Casimir bounds for Ni₆Cu₄ as a 10-site fragment of the face-centred cubic lattice

Sites 1, 2, 9, 10 are Cu²⁺ (s = 1/2); sites 3…8 are Ni²⁺ (s = 1). H = Σ J Sᵢ·Sⱼ over 19 bonds (model values, cm⁻¹):
J = 20 on 1–3, 1–4, 2–3, 2–4, 2–5, 2–6, 5–9, 6–9, 7–9, 7–10, 8–9, 8–10
J = −4 on 3–4, 3–6, 4–6, 5–6, 5–7, 5–8, 7–8
Bound E₀, the lowest of its 11,664 energies, by splitting H into solvable pieces.

Bounds are rounded outwards (lower ones down, upper ones up). Gaps, the slack and its shares come from the printed numbers.

If H is a sum of pieces, E₀ is at least the sum of their lowest eigenvalues. S(A) sums the spins on the sites A, so S(A)² = Σ s(s+1) + 2Σ Sᵢ·Sⱼ. Two such spins of sizes a and b, coupled to c (written a ⊗ b → c), have S(A)·S(B) = [c(c+1) − a(a+1) − b(b+1)]/2. Images are under the 8 symmetries generated by (7 8), (3 4) and (1 10)(2 9)(3 7)(4 8)(5 6).

Minimizing each bond, E₀ ≥ −12×20×(1/2)×(1 + 1) − 7×4×1×1 = −268. That would need S₂·S(3,4,5,6) = −4×1 = −4, below its minimum −2.5.

A star is a site with some of its neighbours. A linear program shares the couplings among stars:
  20 S₂·S(3,4,5,6) ≥ −20×(1/2)×(4 + 1) = −50; likewise S₉·S(5,6,7,8)
  20 S₁·S(3,4) ≥ −20×(1/2)×(2 + 1) = −30; likewise S₁₀·S(7,8)
  −4 S₃·S₄ ≥ −4×1×1 = −4; likewise S₇·S₈
  −4 S₃·S₆ ≥ −4×1×1 = −4; likewise S₄·S₆, S₅·S₇ and S₅·S₈
  −4 S₅·S₆ ≥ −4×1×1 = −4
So E₀ ≥ −2×50 − 2×30 − 2×4 − 4×4 − 4 = −188. Triangles and tetrahedra such as S(2,3,4,6)² gain nothing. Bicliques such as S(2,6)·S(3,4,5) gain nothing.

Any state's mean energy bounds E₀ from above. A collinear state with 3…8 down satisfies every bond and gives −12×10 − 7×4 = −148. In a coupled state Sᵢ acts as gᵢS(A) (projection theorem), with g = 1 at first. Joining A to B adds the energy K times the product S(A)·S(B), where K = Σ J gᵢgⱼ over the bonds between them:
  Align S(3,4) to 2: g = 1/2, inner bonds −4×1 = −4.
  Align S(5,6) to 2: g = 1/2, inner bonds −4×1 = −4.
  Align S(7,8) to 2: g = 1/2, inner bonds −4×1 = −4.
  S₁ with S(3,4), 1/2 ⊗ 2 → 3/2: product (3.75 − 0.75 − 6)/2 = −1.5, K = 2×20×(1/2) = 20, energy −30; g scales by (0.75 − 1.5)/3.75 = −1/5 and 6/5.
  S(7,8) with S₁₀, 2 ⊗ 1/2 → 3/2: product (3.75 − 6 − 0.75)/2 = −1.5, K = 2×20×(1/2) = 20, energy −30; g scales by (6 − 1.5)/3.75 = 6/5 and −1/5.
  S(1,3,4) with S(5,6), 3/2 ⊗ 2 → 7/2: product (15.75 − 3.75 − 6)/2 = 3, K = −2×4×(1/2)×(3/5) = −2.4, energy −7.2; g scales by (3.75 + 3)/15.75 = 3/7 and 4/7.
  S(1,3,4,5,6) with S₂, 7/2 ⊗ 1/2 → 3: product (12 − 15.75 − 0.75)/2 = −2.25, K = 2×20×(9/35) + 2×20×(2/7) = 152/7, energy −342/7; g scales by (15.75 − 2.25)/12 = 9/8 and −1/8.
  S(1…6) with S(7,8,10), 3 ⊗ 3/2 → 9/2: product (24.75 − 12 − 3.75)/2 = 4.5, K = −2×4×(9/28)×(3/5) = −54/35, energy −243/35; g scales by (12 + 4.5)/24.75 = 2/3 and 1/3.
  S(1…8,10) with S₉, 9/2 ⊗ 1/2 → 4: product (20 − 24.75 − 0.75)/2 = −2.75, K = 2×20×(3/14) + 2×20×(1/5) = 116/7, energy −319/7.
So E₀ ≤ −3×4 − 2×30 − 7.2 − 342/7 − 243/35 − 319/7 = −1264/7, with S = 4.

method | certified E₀ | relative gap to −184.46
19 bonds | ≥ −268.00 | 45%
+ 120 stars | ≥ −188.00 | 1.9%
+ 14 triangles and tetrahedra | ≥ −188.00 | 1.9%
+ 19 bicliques | ≥ −188.00 | 1.9%
+ mixtures of S(A)², S(B)², S(A)·S(B) (0.3 s) | ≥ −188.00 | 1.9%
SDP, ⟨O†O⟩ ≥ 0 for O linear in the spins (17 moments, <0.1 s) | ≥ −349.94 | 90%
SDP, O quadratic (232 moments, 0.2 s) | ≥ −184.63 | 0.092%
collinear | ≤ −148.00 | 20%
coupled | ≤ −180.57 | 2.1%
diagonalization (blocks ≤ 530, 0.2 s) | −184.47 to −184.46 | 0

Uncertified ⟨Sᵢ·Sⱼ⟩, averaged over images, in the ground state (coupled state in brackets): −0.742 (−0.750) on 1–3, −0.621 (−0.564) on 2–3, −0.595 (−0.616) on 2–5, −0.619 (−0.616) on 2–6, 1.000 (1.000) on 3–4, 0.930 (0.884) on 3–6, 0.998 (1.000) on 5–6. The last split's slack, −184.46 + 188 = 3.54, divides among its pieces by how far their means in that state (from unrounded correlations) exceed their minima:
piece | mean | minimum | share with images
20 S₂·S(3,4,5,6) | −49.12 | −50 | 50%
−4 S₃·S₆ | −3.72 | −4 | 32%
20 S₁·S(3,4) | −29.67 | −30 | 19%
−4 S₅·S₆ | −3.993 | −4 | <0.5%
−4 S₃·S₄ | −4 | −4 | 0%
Rounding makes the shares total 101%.

Diagonalization finds S = 4 for the ground state. It puts other total spins, led by 3, above −174.46, so at least 10 cm⁻¹ higher.